The equation of state of the ionic t–V model on a chain with triangles, four-rings and four sites per cell

Spinless fermions move on an infinite one-dimensional lattice with sites A, B, C and D in each cell. Each cell's bonds, with the far end's cell offset in brackets, are of four types:
  α: A–B
  β: A–C, A–D, B–C, B–D
  γ: C–D
  δ: A–A(1), B–B(1)
Coordination numbers are 5 for A and B, and 3 for C and D.

  H = Σ_bonds [−t T_ij + V n_i n_j] + Σ_sites ε n_i,

with T_ij = c†_i c_j + h.c. and n_i = c†_i c_i. Here t = 1 and V = −0.5; ε = −0.5 on A and B; ε = 0.5 on C and D. Let e(n) be the ground-state energy per site at n fermions per site. What do bounds on it prove about the chemical potential, the charge gap at n = 1/2 and phase separation?

Bounds are rounded outwards (lower ones down, upper ones up), and the lines' intercepts down; a tiny safety margin can shift even round values. Percentages come from the printed numbers.

Lower bounds come from Anderson's argument. In a symmetry-averaged state equivalent terms have equal means, so one cell of H − μ Σ n_i has the same mean as any cluster operator h with the same total coefficient for each type of term. That mean is at least the lowest level of h over all particle numbers. The equivalent sites are A ~ B and C ~ D. The coefficients are optimized on the sites A0 A1 B1 C1 D1 A2, and then on A0 B0 C0 D0 A1 B1 C1 D1 A2 B2 C2 D2 A3, in 3 s a point. Sites are named by position, so B1 is site B of cell 1. Upper bounds are from matrix-product states of bond dimension up to 56. The gap between the two is given relative to the energy that the upper bound gains over uncorrelated sites, filled at random so as to minimize just the on-site terms.

At n = 1/2, with sites numbered from 1 as listed, the coefficients on six sites, at μ = −0.2, round to
  h = −T_23 − 2.55(T_24 + T_25)/2 − 1.45(T_34 + T_35)/2 − T_45 − 2(T_12 + T_26)/2 − 0.5 n_2 n_3 − 1.43(n_2 n_4 + n_2 n_5)/2 − 0.57(n_3 n_4 + n_3 n_5)/2 − 0.5 n_4 n_5 − (n_1 n_2 + n_2 n_6)/2 + 0.56(n_1 + n_6)/2 − 0.79 n_2 − 0.37 n_3 + 1.4(n_4 + n_5)/2.
With 0, 1, 2, … fermions the lowest levels are about 0.00, −3.37, −4.07, −4.123, −4.124, −3.70, −3.20. The proved minimum gives e ≥ [−4.1244 − 0.2 × 2]/4 = −1.1311. A separate certificate, not shown, has less rounded coefficients, and its own minimum over all particle numbers gives −1.1309.

The table's other lower bounds, including all those on 13 sites, come from separate certificates that are not shown. Unless stated otherwise, what follows uses the better lower bound in each row. Each certificate holds at every density, as a line of slope μ below e(n).
n | lower bound, 6 sites | lower bound, 13 sites | upper bound | uncorrelated sites | gap | the better bound's line
1/8 | −0.5626 | −0.5126 | −0.4994 | −0.0859 | 3.2% | −0.1096 − 3.224n
1/4 | −0.9024 | −0.8296 | −0.8205 | −0.2188 | 1.5% | −0.2691 − 2.242n
3/8 | −1.0837 | −1.0466 | −1.0255 | −0.3984 | 3.4% | −0.8003 − 0.657n
1/2 | −1.1309 | −1.0887 | −1.0625 | −0.6250 | 6.0% | −1.0027 − 0.172n
7/12 | −1.1172 | −1.0843 | −1.0646 | −0.6701 | 5.0% | −1.1771 + 0.159n
5/8 | −1.1054 | −1.0770 | −1.0555 | −0.6953 | 6.0% | −1.1958 + 0.19n
3/4 | −1.0703 | −1.0518 | −1.0348 | −0.7813 | 6.7% | −1.2071 + 0.207n
5/6 | −1.0469 | −1.0346 | −1.0240 | −0.8472 | 6.0% | −1.2071 + 0.207n
7/8 | −1.0352 | −1.0259 | −1.0079 | −0.8828 | 14% | −1.2071 + 0.207n
Exactly, e(0) = 0 and e(1) = −1.

Since e is convex, its slopes on either side of n lie between those of any chords to a lower and a higher density. The best chords give:
  n = 1/8: μ ≥ (−0.5126 − 0)/0.125 ≥ −4.11 and μ ≤ (−0.8205 + 0.5126)/0.125 ≤ −2.46
  n = 1/4: μ ≥ (−0.8296 + 0.4994)/0.125 ≥ −2.65 and μ ≤ (−1.0255 + 0.8296)/0.125 ≤ −1.56
  n = 3/8: μ ≥ (−1.0466 + 0.8205)/0.125 ≥ −1.81 and μ ≤ (−1.0625 + 1.0466)/0.125 ≤ −0.12
  n = 1/2: μ ≥ (−1.0887 + 1.0255)/0.125 ≥ −0.51 and μ ≤ (−1 + 1.0887)/0.5 ≤ 0.18
  n = 7/12: μ ≥ (−1.0843 + 1.0625)/(1/12) ≥ −0.27 and μ ≤ (−1 + 1.0843)/(5/12) ≤ 0.21
  n = 5/8: μ ≥ (−1.0770 + 1.0625)/0.125 ≥ −0.12 and μ ≤ (−1 + 1.0770)/0.375 ≤ 0.21
  n = 3/4: μ ≥ (−1.0518 + 1.0646)/(1/6) ≥ 0.07 and μ ≤ (−1 + 1.0518)/0.25 ≤ 0.21
  n = 5/6: μ ≥ (−1.0346 + 1.0646)/0.25 ≥ 0.12 and μ ≤ (−1 + 1.0346)/(1/6) ≤ 0.21
  n = 7/8: μ ≥ (−1.0259 + 1.0646)/(7/24) ≥ 0.13 and μ ≤ (−1 + 1.0259)/0.125 ≤ 0.21
The charge gap at n = 1/2, the jump of the slope, is at most 0.18 + 0.51 = 0.69. Chords cannot show that it is positive.

If two densities coexist, e is linear between them. That rules out these pairs, and any that enclose them:
  0 and 1/4: mixed with weights 1/2 and 1/2, they have energy at least −0.4148, but e(1/8) ≤ −0.4994;
  1/8 and 3/8: mixed with weights 1/2 and 1/2, they have energy at least −0.7796, but e(1/4) ≤ −0.8205;
  1/4 and 1/2: mixed with weights 1/2 and 1/2, they have energy at least −0.9592, but e(3/8) ≤ −1.0255;
  3/8 and 5/8: mixed with weights 1/2 and 1/2, they have energy at least −1.0618, but e(1/2) ≤ −1.0625.

At a given μ the density minimizes e − μn. A line a + sn and a trial value Φ of e − μn then require a + (s − μ)n ≤ Φ.
  At μ = −2.5 the state with n = 1/4 reaches −0.1955, so n ≥ (−0.1955 + 0.1096)/(−3.224 + 2.5) ≥ 0.11 and n ≤ (−0.1955 + 0.2691)/(−2.242 + 2.5) ≤ 0.29.
  At μ = −1.9 the state with n = 1/4 reaches −0.3455, so n ≥ (−0.3455 + 0.2691)/(−2.242 + 1.9) ≥ 0.22 and n ≤ (−0.3455 + 0.8003)/(−0.657 + 1.9) ≤ 0.37.
  At μ = −1.2 the state with n = 3/8 reaches −0.5755, so n ≥ (−0.5755 + 0.2691)/(−2.242 + 1.2) ≥ 0.29 and n ≤ (−0.5755 + 0.8003)/(−0.657 + 1.2) ≤ 0.42.
  At μ = −0.5 the state with n = 3/8 reaches −0.8380, so n ≥ (−0.8380 + 0.2691)/(−2.242 + 0.5) ≥ 0.32 and n ≤ (−0.8380 + 1.0027)/(−0.172 + 0.5) ≤ 0.51.